Testing whether energies add for an oscillator with a non-polynomial term on the half-line

A particle on the half-line x > 0, with ψ(0) = 0, has H = −d²/dx² + V with V = x² − 4/(1 + x²)² (ħ²/2m = 1). E₀ is its lowest energy. Writing ψ = xf(x) makes f a radial function in 3 dimensions, with ∇²f = f″ + 2f′/x and weight x². Put y = 1/(1 + x²) ∈ (0, 1], so that y′ = −2xy², x² = 1/y − 1 and V = 1/y − 1 − 4y². Let e₁ and e₂ be the corresponding energies with V replaced by V₁ = 1/y and by V₂ = −1 − 4y². Prove or refute the claim E₀ ≥ e₁ + e₂.

Bounds are rounded outwards (lower ones down, upper ones up). Percentages and bounds on e₁ + e₂ come from the rounded numbers as printed.

Adding the two Hamiltonians counts the kinetic energy twice, so the claim is not automatic. For real W(x), integrating ‖f′ + Wf‖² by parts gives H = A†A + U, with A = d/dx + W and U = V + div W − W², where div W = W′ + 2W/x. As A†A ≥ 0, H ≥ inf U, and a number lies under U if the difference can be written with no negative term.

For V₁. With W = ax, U = (1 − a²)/y + a² + 3a, and inf U is largest near a = 1.00. For W = x,
  div W = 3 and W² = 1/y − 1
  U = 4
so e₁ ≥ 4.

For V₂. With W = axy, U = −1 + (a − a²)y + (a² + 2a − 4)y², and inf U is largest near a = 1.40. For W = 3xy/2,
  div W = 3y/2 + 3y² and W² = 9y/4 − 9y²/4
  U = −1 − 3y/4 + 5y²/4
  U + 89/80 = 9/80 − 3y/4 + 5y²/4 = (5/4)(y − 3/10)² ≥ 0
so e₂ ≥ −89/80 > −1.12.

For V. The state f = y^a has ⟨yⁿ⁺¹⟩/⟨yⁿ⟩ = (4a + 2n − 3)/(2(2a + n)), and kinetic energy 3a(4a − 3)/(2(2a + 1)). So ⟨H⟩ = 3a(4a − 3)/(2(2a + 1)) + 2(2a − 1)/(4a − 5) − 1 − (4a − 1)(4a − 3)/(2a(2a + 1)), which has a minimum near a = 1.90, and a = 2 gives E₀ ≤ 3 + 2 − 1 − 7/4 = 9/4 = 2.25.

So E₀ ≤ 2.25 < 2.88 ≤ e₁ + e₂, and the claim is false. Numerically (uncertified) e₁ ≈ 4.000, e₂ ≈ −1.041 and E₀ ≈ 1.765, so the sum is off by 21% of the zero-point energy (5.77).